Three strictly correlated electrons in a nanocrystal of 14 cubes

In continuous space, the density ρ is constant on unit cubes, listed with their lowest corners: A (0,1,0) 0.1, B (1,1,0) 0.1, C (0,1,1) 0.2, D (1,1,1) 0.2, E (1,0,2) 0.2, F (0,1,2) 0.3, G (1,1,2) 0.2, H (2,1,2) 0.1, J (0,2,2) 0.4, K (1,2,2) 0.2, L (1,0,3) 0.2, M (0,1,3) 0.2, P (1,1,3) 0.2, Q (1,0,4) 0.4. Pairs at distance d repel with w = 1/√(d² + 1). V is the least mean repulsion of any plan, a joint distribution of the 3 positions with density ρ.

Bounds on V are rounded outwards (lower ones down, upper ones up), and the constant κ is rounded up. Gaps come from the printed numbers.

With ∫rρ = (3.4, 4.3, 8.1) and ∫r²ρ = 38.20, the mean d² of a pair is at most (38.20 − 95.66/3) ≈ 6.31, which would need a fixed centre of mass. As w is falling and convex in d², V ≥ 1.109.

A plan on cell centres becomes a continuous one, with the same distances, when all particles slide together across their cells. This one gives V ≤ 1.295:
probability | cells | d² | repulsion, rounded
0.1 | AFP | 4, 10, 2 | 0.4472 + 0.3015 + 0.5774 = 1.3261
0.1 | BFP | 5, 9, 2 | 0.4082 + 0.3162 + 0.5774 = 1.3018
0.1 | CHM | 5, 4, 5 | 0.4082 + 0.4472 + 0.4082 = 1.2636
0.1 | CKL | 3, 6, 5 | 0.5000 + 0.3780 + 0.4082 = 1.2862
0.1 | DFQ | 2, 10, 6 | 0.5774 + 0.3015 + 0.3780 = 1.2569
0.1 | DJL | 3, 5, 6 | 0.5000 + 0.4082 + 0.3780 = 1.2862
0.1 | EJQ | 5, 4, 9 | 0.4082 + 0.4472 + 0.3162 = 1.1716
0.1 | EKM | 4, 3, 3 | 0.4472 + 0.5000 + 0.5000 = 1.4472
0.2 | GJQ | 2, 5, 9 | 0.5774 + 0.4082 + 0.3162 = 1.3018

For a lower bound, take any plan and round each coordinate up or down at random, independently and without bias, to a mesh of spacing h. That adds a variance of h²/6 on average, so if w″ ≤ κ the repulsion rises by at most κh²/6 for each pair and axis, or 3κh²/2 in all. Here w″ peaks at d² = 1.5, and κ = 0.203 suffices. Whatever the plan, each cell's weight goes equally to its corners, giving node occupations m. So for any potential u on the nodes, the rounded plan costs at least the mesh bound, Σmu + min(repulsion − Σu), minimized over all their configurations. For h = 1, with an optimal u rounded:
y = 1, z = 0, x = 0, 1, 2: m = 0.0125, 0.025, 0.0125; u = 0.002, 0.025, 0.002
y = 2, z = 0, x = 0, 1, 2: m = 0.0125, 0.025, 0.0125; u = 0.004, 0.025, 0.004
y = 1, z = 1, x = 0, 1, 2: m = 0.0375, 0.075, 0.0375; u = 0.152, 0.209, 0.166
y = 2, z = 1, x = 0, 1, 2: m = 0.0375, 0.075, 0.0375; u = 0.152, 0.221, 0.173
y = 0, z = 2, x = 1, 2: m = 0.025, 0.025; u = 0.222, 0.166
y = 1, z = 2, x = 0, 1, 2, 3: m = 0.0625, 0.1375, 0.0875, 0.0125; u = 0.299, 0.42, 0.337, 0.129
y = 2, z = 2, x = 0, 1, 2, 3: m = 0.1125, 0.1875, 0.0875, 0.0125; u = 0.29, 0.453, 0.327, 0.143
y = 3, z = 2, x = 0, 1, 2: m = 0.05, 0.075, 0.025; u = 0.153, 0.236, 0.184
y = 0, z = 3, x = 1, 2: m = 0.05, 0.05; u = 0.249, 0.197
y = 1, z = 3, x = 0, 1, 2, 3: m = 0.0625, 0.1625, 0.1125, 0.0125; u = 0.317, 0.471, 0.36, 0.133
y = 2, z = 3, x = 0, 1, 2, 3: m = 0.1125, 0.1875, 0.0875, 0.0125; u = 0.323, 0.455, 0.366, 0.14
y = 3, z = 3, x = 0, 1, 2: m = 0.05, 0.075, 0.025; u = 0.167, 0.244, 0.181
y = 0, z = 4, x = 1, 2: m = 0.075, 0.075; u = 0.157, 0.117
y = 1, z = 4, x = 0, 1, 2: m = 0.025, 0.125, 0.1; u = 0.182, 0.278, 0.227
y = 2, z = 4, x = 0, 1, 2: m = 0.025, 0.05, 0.025; u = 0.163, 0.264, 0.203
y = 0, z = 5, x = 1, 2: m = 0.05, 0.05; u = 0.023, 0
y = 1, z = 5, x = 1, 2: m = 0.05, 0.05; u = 0.082, 0.061
Rounded down, Σmu is 0.8135 and the minimum is 0.2884, with particles at (1, 1, 2), (0, 3, 3) and (2, 1, 4).

Finer meshes, with upper bounds from sliding plans across cells of side h (the best of which stands for V in gap/V), give
h | nodes | mesh bound | 3κh²/2, rounded up | V ≥ | V ≤ | gap/V | time
1 | 50 | 1.101 | 0.305 | 0.796 | 1.295 | 41% | 0.06 s
1/2 | 231 | 1.173 | 0.077 | 1.096 | 1.222 | 10% | 1 s
None of these lower bounds beats the first one, from the moments.

Averages over the finest plan (uncertified):
one electron in | the others' centre | nearest neighbour
A, around (0.5, 1.5, 0.5) | (1.2, 1.4, 3.0) | 2.5
B, around (1.5, 1.5, 0.5) | (1.0, 1.5, 3.0) | 2.5
C, around (0.5, 1.5, 1.5) | (1.4, 1.3, 3.2) | 2.0
D, around (1.5, 1.5, 1.5) | (1.0, 1.4, 3.3) | 2.0
E, around (1.5, 0.5, 2.5) | (0.9, 1.8, 2.8) | 1.9
F, around (0.5, 1.5, 2.5) | (1.6, 1.4, 2.9) | 1.8
G, around (1.5, 1.5, 2.5) | (0.8, 1.4, 3.0) | 1.7
H, around (2.5, 1.5, 2.5) | (0.6, 1.5, 2.8) | 2.0
J, around (0.5, 2.5, 2.5) | (1.4, 1.0, 2.9) | 1.9
K, around (1.5, 2.5, 2.5) | (1.0, 0.9, 3.0) | 1.9
L, around (1.5, 0.5, 3.5) | (0.9, 1.9, 2.1) | 2.1
M, around (0.5, 1.5, 3.5) | (1.3, 1.4, 2.0) | 1.8
P, around (1.5, 1.5, 3.5) | (1.0, 1.5, 1.9) | 1.8
Q, around (1.5, 0.5, 4.5) | (1.0, 1.8, 2.3) | 2.5